Two spinless fermions in a tilted box with a barrier, in one dimension

Two spinless fermions (ħ = m = 1) move in the continuum between hard walls at x = ±4, in the potential v(x) = 0.5x + 2χ[0.5, 1.5], where χ is 1 on its interval and 0 elsewhere. They have the softened dipolar repulsion w(r) = 2/(r² + 1)^(3/2). E is the lowest level, and E′ the second level.

Bounds, including those on w, one-particle levels and Onsager's cost, are rounded outwards (lower ones down, upper ones up). Tabulated gaps come from the printed numbers.

The lowest one-particle levels are:
orbital | free wavenumber | energy to first order in v | certified at least
1 | (1/8)π | 0.077 + 0.422 | −0.831
2 | (1/4)π | 0.308 + 0.250 | 0.081
3 | (3/8)π | 0.694 + 0.111 | 1.064
4 | (1/2)π | 1.234 + 0.409 | 1.713
5 | (5/8)π | 1.928 + 0.167 | 2.365
Dropping w gives E ≥ −0.831 + 0.081 = −0.750, and w ≥ w(8) ≥ 0.003 raises that to −0.747.

Onsager: w is positive definite, so the two particles with countercharges 0.8 and 0.7 at −3 and −0.75 have energy ≥ 0, self-terms included. In place of their repulsion, v gains 0.8w(|x + 3|) + 0.7w(|x + 0.75|), at a cost of ½(2 + 0.8² + 0.7²)w(0) + 0.56w(2.25) ≤ 3.206. The new levels give E ≥ 0.423 + 1.314 − 3.206 = −1.469, worse than dropping w.

A preliminary trial state gives E ≤ −0.41. Bazley's inequality w ≥ P[P(w + c)⁻¹P]⁻¹P − c holds for any projection P and shift c > 0. If P keeps the orbital products with energy under the cutoff −0.41 + c, all others stay at or above −0.41, and a finite matrix gives the bound. For the orbitals (1,2) alone, ⟨w⟩ ≈ 0.682 − 0.296 ≈ 0.386 would become 1/1.2652 − 0.5 ≈ 0.290 at c = 0.5. The cutoff 0.09 keeps one state and gives −0.459. The best trial state's main configurations in the first eight orbitals have these uncertified weights.
orbitals | energy | in that matrix's lowest state | in the best trial state
(1,2) | −0.831 + 0.081 = −0.750 | 1.0000 | 0.9701
(1,3) | −0.831 + 1.064 = 0.233 | left out | 0.0185
(2,3) | 0.081 + 1.064 = 1.145 | left out | 0.0089
(2,5) | 0.081 + 2.365 = 2.446 | left out | 0.0009
(3,5) | 1.064 + 2.365 = 3.429 | left out | 0.0005
(1,5) | −0.831 + 2.365 = 1.534 | left out | 0.0004
(2,4) | 0.081 + 1.713 = 1.794 | left out | 0.0003
all others | – | under 0.0005 | 0.0004

Rayleigh–Ritz gives upper bounds, and gaps are relative to w's effect, 0.337.
c | cutoff | states | lower | upper | gap | time
0.5 | 0.09 | 1 | −0.459 | −0.363 | 28% | 20 ms
1.5 | 1.09 | 3 | −0.423 | −0.384 | 12% | 20 ms
3 | 2.59 | 8 | −0.4154 | −0.4084 | 2.1% | 20 ms
10 | 9.59 | 37 | −0.41308 | −0.41286 | 0.065% | 20 ms
30 | 29.59 | 132 | −0.413035 | −0.413023 | 0.0036% | 40 ms
So −0.413035 ≤ E ≤ −0.413023. Even without w, the enclosures of the orbital energies would leave a gap of 5.8×10⁻⁶. The trial state has ⟨w⟩ ≈ 0.291 and largest natural occupations 0.999, 0.999, 0.001, 0.001.

The same method encloses the other states.
state | bound without w | main orbitals and weight | lower | upper | minus E
second level | 0.233 | (1,3), 92% | 0.606669 | 0.606712 | [1.019692, 1.019747]
third level | 0.882 | (1,4), 94% | 0.940369 | 0.940402 | [1.353392, 1.353437]

Other repulsions give:
w | E | E′ − E
0.2/(r² + 1)^(3/2) | [−0.71049, −0.71047] | [0.98600, 0.98606]
0.5/(r² + 1)^(3/2) | [−0.65554, −0.65553] | [0.99126, 0.99131]
1/(r² + 1)^(3/2) | [−0.56904, −0.56902] | [1.00087, 1.00094]
3/(r² + 1)^(3/2) | [−0.27620, −0.27618] | [1.02617, 1.02625]